Binary alloy on the bcc lattice, with V₁, V₂ and W

The infinite bcc lattice consists of the integer points (x, y, z) with all three coordinates even or all odd, with metric R² = x² + y² + z². Each site has an occupation n = 0 or 1, and H = Σ V nᵢnⱼ + Σ W nᵢnⱼnₖ, counting each pair once, with couplings labelled by symmetry class. A solute atom has n = 1, and a host atom n = 0. W acts on every image of the triangle (0,0,0), (2,2,0), (1,1,1) (12 per site).

class | R² | example | pairs per site
1 | 3 | (0,0,0) to (1,1,1) | 4
2 | 4 | (0,0,0) to (2,0,0) | 3

Bound the least energy per site E₀ at each concentration θ from 0 to 1, for (V₁, V₂, W) = (4, 2, −1), (6, 2, −1), (20, −14, 5), (8, −5, 1), (8, −5, −1), (3, 1, 1), (8, 4, 1) and (8, 5, 1).

With spatial averages θ = ⟨n⟩, P = ⟨nᵢnⱼ⟩ and T = ⟨nᵢnⱼnₖ⟩, the energy per site is E = 4V₁P₁ + 3V₂P₂ + 12WT. An inequality that holds in every state of a small cluster can be averaged over all the cluster's symmetry images. That makes it a linear constraint on these moments in any configuration, periodic or not. Below, a, b, c, … are the values on a cluster's sites, in order, and brackets give the classes of their pairs. Coexisting domains of two structures attain the chord between their points (θ, E). Kanamori's method proves a chord to be E₀ by writing E minus the chord as a sum of nonnegative terms.

For (4, 2, −1), E = 16P₁ + 6P₂ − 12T. A search of periodic cells suggests these structures, with moments (θ, P₁, P₂, T):
I: the pure host; (0, 0, 0, 0); E = 0
II: solute atoms only where x + y + z ≡ 0 mod 4 (4-site cell, D0₃ order); (1/4, 0, 0, 0); E = 0
III: solute atoms only where x + y + z ≡ 0, 1 mod 4 (4-site cell, B32 order); (1/2, 1/4, 0, 1/4); E = 1
IV: host atoms only where x + y + z ≡ 0 mod 4 (4-site cell, D0₃ order); (3/4, 1/2, 1/2, 1/2); E = 5
V: the pure solute; (1, 1, 1, 1); E = 10

On the triangle a (0,0,0), b (2,2,0), c (1,1,1) [ac, bc in class 1; abc in T], ⟨ac(1−b) + bc(1−a)⟩ = 2P₁ − 2T, so L₁ = P₁ − T ≥ 0.
Chord I–II is exact, as E = 12L₁ + 4P₁ + 6P₂ ≥ 0.
On the tetrahedron a (0,0,0), b (2,0,0), c (1,−1,1), d (1,1,1) [ac, ad, bc, bd in class 1; ab, cd in 2], the integer N = a+b+c+d has ⟨N⟩ = 4θ and ⟨N²⟩ = 4θ + 8P₁ + 4P₂, so (N−1)(N−2) ≥ 0 gives L₂ = 1 − 4θ + 4P₁ + 2P₂ ≥ 0.
Chord II–III is exact, as E − (4θ − 1) = 12L₁ + L₂ + 4P₂ ≥ 0.
On (0,0,0), (2,0,0) [in class 2], L₃ = ⟨(1−a)(1−b)⟩ = 1 − 2θ + P₂ ≥ 0.
On the sites of L₂, N = a+b+c+d has ⟨N⟩ = 4θ and ⟨N²⟩ = 4θ + 8P₁ + 4P₂, so (N−2)(N−3) ≥ 0 gives L₄ = 3 − 8θ + 4P₁ + 2P₂ ≥ 0.
Chord III–IV is exact, as E − (16θ − 7) = 12L₁ + 4L₃ + L₄ ≥ 0.
On (0,0,0), (1,1,1) [in class 1], L₅ = ⟨(1−a)(1−b)⟩ = 1 − 2θ + P₁ ≥ 0.
Chord IV–V is exact, as E − (20θ − 10) = 12L₁ + 6L₃ + 4L₅ ≥ 0.

The formation energies E − 10θ are −5/2 (II), −4 (III) and −5/2 (IV). A linear program at fixed θ also bounds E₀, starting from the range that the one-site moment leaves each term alone (Fréchet's inequalities). The table gives its bound at the θ of II, III and IV as larger clusters are admitted, and the worst gap there, relative to the 3 by which III beats a random arrangement with the same θ, which has E = 4.

θ | 1/4 | 1/2 | 3/4 | gap
each term alone (Fréchet) | −3 | −6 | 2 | 233%
plus L on ≤ 3 sites | 0 | 0 | 5 | 33%
plus L on ≤ 4 sites | 0 | 1 | 5 | 0

For (6, 2, −1), E = 24P₁ + 6P₂ − 12T. The candidates are:
I: θ = 0, E = 0
II: θ = 1/4, E = 0
VI: solute atoms only where x ≡ 0 mod 2 (2-site cell, B2 order); (1/2, 0, 1/2, 0); E = 3
IV: θ = 3/4, E = 9
V: θ = 1, E = 18

Chord I–II is exact, as E = 12L₁ + 12P₁ + 6P₂ ≥ 0.
Chord II–VI is exact, as E − (12θ − 3) = 12L₁ + 3L₂ ≥ 0.
Chord VI–IV is exact, as E − (24θ − 9) = 12L₁ + 3L₄ ≥ 0.
Chord IV–V is exact, as E − (36θ − 18) = 12L₁ + 6L₃ + 12L₅ ≥ 0.
The formation energies E − 18θ are −9/2 (II), −6 (VI) and −9/2 (IV). At θ = 1/2 the linear program's bound, with Fréchet's inequalities always kept, drops from 3 to −3 without L₁. No other single L matters there.

For (20, −14, 5), E = 80P₁ − 42P₂ + 60T. The candidates are:
I: θ = 0, E = 0
VI: θ = 1/2, E = −21
VII: host atoms only where z ≡ 0 mod 3 (3-site cell, C11b order); (2/3, 1/3, 5/9, 1/9); E = 10
VIII: host atoms only where 2x + z ≡ 0 mod 5 (5-site cell, space group I4/m); (4/5, 3/5, 2/3, 2/5); E = 44
V: θ = 1, E = 98

On the tetrahedron a (0,0,0), b (2,0,0), c (0,2,0), d (1,1,1) [bd, cd in 1; ab, ac in 2; bcd in T], ⟨b(1−c)(1−d) + c(1−b)(1−d) + 2a(1−b)(1−c) + 2bc(1−a)⟩ = 4θ − 2P₁ − 4P₂ + 2T, so L₆ = 2θ − P₁ − 2P₂ + T ≥ 0.
Chord I–VI is exact, as E + 42θ = 21L₆ + 101P₁ + 39T ≥ 0.
On the rhombus a (1,−1,−1), b (0,0,0), c (2,0,0), d (1,1,1), add these lines, whose means follow the arrows:
  −2(a + d) − 3(b + c) → −10θ
  ab + ac + bd + cd → 4P₁
  2bc → 2P₂
  abd + acd → 2T
Over 2⁴ states the least sum is −4, so L₇ = 2 − 5θ + 2P₁ + P₂ + T ≥ 0.
Chord VI–VII is exact, as E − (186θ − 114) = 62L₅ + 34L₆ + 26L₇ ≥ 0.
On the centred tetrahedron a (0,0,0), b (2,2,0), c (1,1,1), d (2,0,2), e (0,2,2), add:
  3c → 3θ
  −2(ac + bc + cd + ce) → −8P₁
  abc + acd + ace + bcd + bce + cde → 6T
Over 2⁵ states the least sum is 0, so L₈ = 3θ − 8P₁ + 6T ≥ 0.
On a (0,0,0), b (2,0,0), c (0,2,0), d (1,1,1), e (0,0,2), add:
  3a + d → 4θ
  −(ad + bd + cd + de) → −4P₁
  −(ab + ac + ae) → −3P₂
  bcd + bde + cde → 3T
Over 2⁵ states the least sum is 0, so L₉ = 4θ − 4P₁ − 3P₂ + 3T ≥ 0.
Chord VII–VIII is exact, as E − (255θ − 160) = 160L₅ + 3L₈ + 14L₉ ≥ 0.
On the sites of L₁, L₁₀ = ⟨c(1−a)(1−b)⟩ = θ − 2P₁ + T ≥ 0.
Chord VIII–V is exact, as E − (270θ − 172) = 172L₅ + 14L₉ + 18L₁₀ ≥ 0.
The formation energies E − 98θ are −70 (VI), −166/3 (VII) and −172/5 (VIII).

For (8, −5, 1), E = 32P₁ − 15P₂ + 12T. The candidates are:
I: θ = 0, E = 0
VI: θ = 1/2, E = −15/2
VII: θ = 2/3, E = 11/3
V: θ = 1, E = 29

Chord I–VI is exact, as E + 15θ = (15/2)L₆ + (79/2)P₁ + (9/2)T ≥ 0.
Chord VI–VII is exact, as E − (67θ − 41) = 35L₅ + 9L₆ + 3L₇ ≥ 0.
Chord VII–V is exact, as E − (76θ − 47) = 47L₅ + 3L₆ + 3L₉ ≥ 0.
The formation energies E − 29θ are −22 (VI) and −47/3 (VII).

For (8, −5, −1), E = 32P₁ − 15P₂ − 12T. The candidates are:
I: θ = 0, E = 0
VI: θ = 1/2, E = −15/2
V: θ = 1, E = 5

Chord I–VI is exact, as E + 15θ = (39/2)L₁ + (15/2)L₆ + 20P₁ ≥ 0.
Chord VI–V is exact, as E − (25θ − 20) = (39/2)L₁ + 20L₅ + (15/2)L₆ ≥ 0.
At θ = 1/2 the linear program's bound drops from −15/2 to −27/2 without L₁. No other single L matters there.

For (3, 1, 1), E = 12P₁ + 3P₂ + 12T. The candidates are:
I: θ = 0, E = 0
II: θ = 1/4, E = 0
VI: θ = 1/2, E = 3/2
VII: θ = 2/3, E = 7
IX: host atoms only where 3x − z ≡ 0 mod 8 (4-site cell, space group Immm); (3/4, 1/2, 7/12, 7/24); E = 45/4
VIII: θ = 4/5, E = 14
X: host atoms only at (0,0,0), with periods (2,2,2), (2,−2,2), (−2,2,2) (8-site cell, space group Im-3m); (7/8, 3/4, 3/4, 5/8); E = 75/4
V: θ = 1, E = 27

Chord I–II is exact, as E = 12P₁ + 3P₂ + 12T ≥ 0.
Chord II–VI is exact, as E − (6θ − 3/2) = (3/2)L₂ + 6P₁ + 12T ≥ 0.
On the sites of L₉, add:
  3a → 3θ
  −2ad → −2P₁
  −(ab + ac + ae) → −3P₂
  bcd + bde + cde → 3T
Over 2⁵ states the least sum is 0, so L₁₁ = 3θ − 2P₁ − 3P₂ + 3T ≥ 0.
Chord VI–VII is exact, as E − (33θ − 15) = (15/2)L₇ + (3/2)L₁₁ ≥ 0.
On a (−1,−1,−1), b (1,1,−1), c (0,0,0), d (2,0,0), e (0,2,0), f (1,−1,1), g (−1,1,1), k (1,1,1), l (0,0,2), m (2,2,2), add:
  −5(b + d + e + f + g + l) − 9(c + k) → −48θ
  4ck − 4(ac + km) → −4P₁
  2(bk + cd + ce + cl + fk + gk) → 12P₂
  2(abc + acf + acg + dkm + ekm + klm) + bcf + bcg + bde + bdf + beg + cfg + dek + dfl + dkl + egl + ekl + fgl → 24T
Over 2¹⁰ states the least sum is −24, so L₁₂ = 6 − 12θ − P₁ + 3P₂ + 6T ≥ 0.
Chord VII–IX is exact, as E − (51θ − 27) = 21L₅ + L₈ + L₁₂ ≥ 0.
On a (1,1,−1), b (0,0,0), c (2,0,0), d (0,2,0), e (2,2,0), f (1,−1,1), g (−1,1,1), k (1,1,1), l (3,1,1), m (1,3,1), o (0,0,2), p (2,0,2), r (0,2,2), s (2,2,2), t (1,1,3), add:
  −8(a + f + g + l + m + t) − 9(b + c + d + e + o + p + r + s) − 12k → −132θ
  −2(bk + ck + dk + ek + ko + kp + kr + ks) → −16P₁
  2(ak + bc + bd + bo + ce + cp + de + dr + es + fk + gk + kl + km + kt + op + or + ps + rs) → 36P₂
  2(bek + bkp + bkr + cdk + cko + cks + dko + dks + ekp + ekr + kos + kpr) + abf + abg + acf + acl + adg + adm + ael + aem + bfg + cfl + dgm + elm + fgo + flp + fot + fpt + gmr + got + grt + lms + lpt + lst + mrt + mst → 48T
Over 2¹⁵ states the least sum is −72, so L₁₃ = 18 − 33θ − 4P₁ + 9P₂ + 12T ≥ 0.
Chord IX–VIII is exact, as E − (55θ − 30) = 24L₅ + (4/3)L₈ + (1/3)L₁₃ ≥ 0.
On the sites of L₁₃, add:
  −8(a + f + g + l + m + t) − 9(b + c + d + e + o + p + r + s) → −120θ
  −4(bk + ck + dk + ek + ko + kp + kr + ks) → −32P₁
  2(ak + bc + bd + bo + ce + cp + de + dr + es + fk + gk + kl + km + kt + op + or + ps + rs) → 36P₂
  2(bek + bkp + bkr + cdk + cko + cks + dko + dks + ekp + ekr + kos + kpr) + abf + abg + acf + acl + adg + adm + ael + aem + bfg + cfl + dgm + elm + fgo + flp + fot + fpt + gmr + got + grt + lms + lpt + lst + mrt + mst → 48T
Over 2¹⁵ states the least sum is −72, so L₁₄ = 18 − 30θ − 8P₁ + 9P₂ + 12T ≥ 0.
Chord VIII–X is exact, as E − ((190/3)θ − 110/3) = (92/3)L₅ + 8L₁₀ + (1/3)L₁₄ ≥ 0.
Chord X–V is exact, as E − (66θ − 39) = 3L₃ + 36L₅ + 12L₁₀ ≥ 0.
The formation energies E − 27θ are −27/4 (II), −12 (VI), −11 (VII), −9 (IX), −38/5 (VIII) and −39/8 (X).

For (8, 4, 1), E = 32P₁ + 12P₂ + 12T. The candidates are:
I: θ = 0, E = 0
II: θ = 1/4, E = 0
VI: θ = 1/2, E = 6
VII: θ = 2/3, E = 56/3
IX: θ = 3/4, E = 53/2
XI: host atoms only where x − 4y + z ≡ 0 mod 12 (6-site cell, space group C2/m); (5/6, 2/3, 2/3, 19/36); E = 107/3
X: θ = 7/8, E = 81/2
V: θ = 1, E = 56

Chord I–II is exact, as E = 32P₁ + 12P₂ + 12T ≥ 0.
Chord II–VI is exact, as E − (24θ − 6) = 6L₂ + 8P₁ + 12T ≥ 0.
Chord VI–VII is exact, as E − (76θ − 32) = 8L₅ + 12L₇ ≥ 0.
On a (1,1,−1), b (0,0,0), c (2,0,0), d (0,2,0), e (2,2,0), f (1,−1,1), g (−1,1,1), k (1,1,1), l (3,1,1), m (0,0,2), o (2,0,2), p (0,2,2), r (2,2,2), add:
  −(p + r) − 2(g + l) − 4(d + e + m + o) − 6(a + f) − 9(b + c) − 14k → −66θ
  4(bk + ck) + ab + ac + ad + ae + bf + cf + dk + ek + fm + fo + km + ko − (kp + kr) → 18P₁
  2(ak + bc + fk) + bd + bm + ce + co + gk + kl → 12P₂
  abe + acd + bfo + bgp + cfm + clr + dgm + dkr + ekp + elo + kmr + kop → 12T
Over 2¹³ states the least sum is −30, so L₁₅ = 5 − 11θ + 3P₁ + 2P₂ + 2T ≥ 0.
Chord VII–IX is exact, as E − (94θ − 44) = 14L₅ + 6L₁₅ ≥ 0.
On the octahedron a (1,1,−1), b (0,0,0), c (2,0,0), d (0,2,0), e (2,2,0), f (1,1,1), add:
  −6(a + b + c + d + e + f) → −36θ
  ab + ac + ad + ae + bf + cf + df + ef → 8P₁
  2(af + bc + bd + ce + de) → 10P₂
  abe + acd + bef + cdf → 4T
Over 2⁶ states the least sum is −16, so L₁₆ = 8 − 18θ + 4P₁ + 5P₂ + 2T ≥ 0.
Chord IX–XI is not proved: E − (110θ − 1964/35) = (1184/35)L₅ + (2/5)L₁₃ + (16/35)L₁₄ + (6/7)L₁₆ ≥ 0 falls 4/35 short, at moments (4/5, 3/5, 22/35, 3/7) for which no structure was found.
Chord XI–X is exact, as E − (116θ − 61) = 3L₃ + 40L₅ + L₁₄ ≥ 0.
Chord X–V is exact, as E − (124θ − 68) = 12L₃ + 56L₅ + 12L₁₀ ≥ 0.
The formation energies E − 56θ are −14 (II), −22 (VI), −56/3 (VII), −31/2 (IX), −11 (XI) and −17/2 (X).

For (8, 5, 1), E = 32P₁ + 15P₂ + 12T. The candidates are:
I: θ = 0, E = 0
II: θ = 1/4, E = 0
VI: θ = 1/2, E = 15/2
XII: host atoms only at (0,0,0), (2,0,0), (0,2,0), with periods (2,2,2), (2,−2,2), (−2,2,2) (8-site cell, space group Im-3m); (5/8, 1/4, 1/2, 1/8); E = 17
VII: θ = 2/3, E = 61/3
IX: θ = 3/4, E = 113/4
XI: θ = 5/6, E = 113/3
X: θ = 7/8, E = 171/4
V: θ = 1, E = 59

Chord I–II is exact, as E = 32P₁ + 15P₂ + 12T ≥ 0.
Chord II–VI is exact, as E − (30θ − 15/2) = (15/2)L₂ + 2P₁ + 12T ≥ 0.
Chord VI–XII is exact, as E − (76θ − 61/2) = (3/2)L₄ + 2L₅ + 12L₇ ≥ 0.
On a (1,1,−1), b (0,0,0), c (2,0,0), d (0,2,0), e (1,−1,1), f (−1,1,1), g (1,1,1), k (0,0,2), add:
  −5(a + c + d + e + f + k) − 14(b + g) → −58θ
  4bg + 3(ab + be + bf + cg + dg + gk) → 22P₁
  2(ag + bc + bd + bk + eg + fg) → 12P₂
  acd + ace + adf + cek + dfk + efk → 6T
Over 2⁸ states the least sum is −24, so L₁₇ = 12 − 29θ + 11P₁ + 6P₂ + 3T ≥ 0.
Chord XII–VII is exact, as E − (80θ − 33) = 3L₅ + 9L₇ + L₁₇ ≥ 0.
On a cluster of 16 sites, optimized weights (not listed), checked on all 2¹⁶ states, give L₁₈ = 18 − 41θ + 15P₁ + 7P₂ + 4T ≥ 0.
Chord VII–IX is exact, as E − (95θ − 43) = (29/5)L₅ + (4/5)L₁₂ + (9/5)L₁₈ ≥ 0.
Chord IX–XI is not proved: E − (113θ − 1982/35) = (1052/35)L₅ + (1/5)L₁₃ + (18/35)L₁₄ + (12/7)L₁₆ ≥ 0 falls 9/70 short, at moments (4/5, 3/5, 22/35, 3/7) for which no structure was found.
Chord XI–X is exact, as E − (122θ − 64) = 6L₃ + 40L₅ + L₁₄ ≥ 0.
Chord X–V is exact, as E − (130θ − 71) = 15L₃ + 56L₅ + 12L₁₀ ≥ 0.
The formation energies E − 59θ are −59/4 (II), −22 (VI), −159/8 (XII), −19 (VII), −16 (IX), −23/2 (XI) and −71/8 (X).

The searches whose results were kept took 6 s.